Quenched free energy of a disordered three-state Potts ladder

Each site of an infinite two-leg ladder has one of three colours. A step adds a rung, with weight u if its colours agree or v if not, times x for each leg along which the colour repeats. Steps are independently of type A with (u, v) = (3, 1), B with (u, v) = (1, 3) or C with (u, v) = (1, 1), with probabilities 1/2, 1/4 and 1/4, and x = 4 throughout. Bound γ = lim ⟨ln Z⟩/N = −βf per step.

Bounds are rounded outwards (lower ones down, upper ones up), and the gaps between them come from the printed numbers.

The state is the last rung, alike or unlike. From the old state (row) to the new (column), the transfer matrices are A = [54 18; 27 27], B = [18 54; 9 81] and C = [18 18; 9 27].

By Jensen, averaging Z itself bounds γ from above: (1/2)A + (1/4)B + (1/4)C = [72 54; 36 81]/2 has the characteristic polynomial 2λ² − 153λ + 1944 and top eigenvalue (153 + 9√97)/4 ≈ 60.4099, so γ ≤ 4.1012. Multiplying each type's matrix by some c > 0 only adds ⟨ln c⟩ to γ, but can improve this annealed bound (Morita). Annealing shifts the types' frequencies to 0.52051, 0.33154 and 0.14795, and c = (4, 3, 7) counters that. It gives [306 216; 153 324]/2, with eigenvalue (315 + 9√409)/2 ≈ 248.5069, and subtracting (1/2) ln 4 + (1/4) ln 3 + (1/4) ln 7 leaves γ ≤ 4.0612. Such weights on runs of 2 and 3 steps give 4.059923 and 4.0598742. From below, ln Z is convex in the entries' logarithms, so each entry may be replaced by its geometric mean: [31.1769 23.6893; 15.5885 35.5340] has eigenvalue 52.6952, and γ ≥ 3.9645.

End the product of matrices with the column e = (1, 1), which doesn't change γ. A step M after the k steps W multiplies Z by a weighted mean of the ratios of WMe's components to We's, whatever came earlier. So the mean logarithms of the least and greatest ratio bound γ.
k = 0: Ae = (72, 54): 54 to 72; Be = (72, 90): 72 to 90; Ce = (36, 36): 36. So (1/2) ln 54 + (1/4) ln 72 + (1/4) ln 36 ≤ γ ≤ (1/2) ln 72 + (1/4) ln 90 + (1/4) ln 36, or 3.959 ≤ γ ≤ 4.160.
k = 1: AAe = (4860, 3402): 63 to 135/2; ABe = (5508, 4374): 153/2 to 81; ACe = (2592, 1944): 36; BAe = (4212, 5022): 279/5 to 117/2; BBe = (6156, 7938): 171/2 to 441/5; BCe = (2592, 3240): 36; CAe = (2268, 2106): 117/2 to 63; CBe = (2916, 3078): 81 to 171/2; CCe = (1296, 1296): 36. So 4.037 ≤ γ ≤ 4.083.
k = 2: AAAe = (323676, 223074): 459/7 to 333/5; AABe = (376164, 266814): 387/5 to 549/7; AACe = (174960, 122472): 36; ABAe = (317844, 249318): 57 to 981/17; ABBe = (475308, 380538): 1467/17 to 87; ABCe = (198288, 157464): 36; ACAe = (160380, 118098): 243/4 to 495/8; ACBe = (212868, 161838): 657/8 to 333/4; ACCe = (93312, 69984): 36; BAAe = (271188, 319302): 1971/31 to 837/13; BABe = (335340, 403866): 1035/13 to 2493/31; BACe = (151632, 180792): 36; BBAe = (347004, 444690): 2745/49 to 1071/19; BBBe = (539460, 698382): 1665/19 to 4311/49; BBCe = (221616, 285768): 36; BCAe = (154548, 190998): 1179/20 to 477/8; BCBe = (218700, 275562): 675/8 to 1701/20; BCCe = (93312, 116640): 36; CAAe = (148716, 135594): 837/13 to 459/7; CABe = (177876, 167670): 549/7 to 1035/13; CACe = (81648, 75816): 36; CBAe = (166212, 173502): 1071/19 to 57; CBBe = (253692, 269730): 87 to 1665/19; CBCe = (104976, 110808): 36; CCAe = (78732, 77274): 477/8 to 243/4; CCBe = (107892, 109350): 333/4 to 675/8; CCCe = (46656, 46656): 36. So 4.054 ≤ γ ≤ 4.066.

Gaps are relative to the plain annealed bound's excess over the last row's midpoint, 0.0413.
k | sequences | γ ≥ | γ ≤ | gap | time
2 | 27 | 4.054 | 4.066 | 29% | <0.01 s
3 | 81 | 4.0587 | 4.0611 | 5.8% | <0.01 s
4 | 243 | 4.05962 | 4.06014 | 1.3% | <0.01 s
5 | 729 | 4.05981 | 4.05993 | 0.29% | <0.01 s
6 | 2,187 | 4.059859 | 4.059885 | 0.063% | <0.01 s
7 | 6,561 | 4.0598687 | 4.0598745 | 0.014% | 0.02 s
8 | 19,683 | 4.0598708 | 4.0598722 | 0.0034% | 0.07 s
10 | 177,147 | 4.059871484 | 4.059871549 | 0.00016% | 0.8 s

The periodic chain ABCA grows at 4.0483 per step, below γ. Long pure stretches, with eigenvalues (81 + 9√33)/2, (99 + 9√73)/2 and 36, give 4.1125, above γ.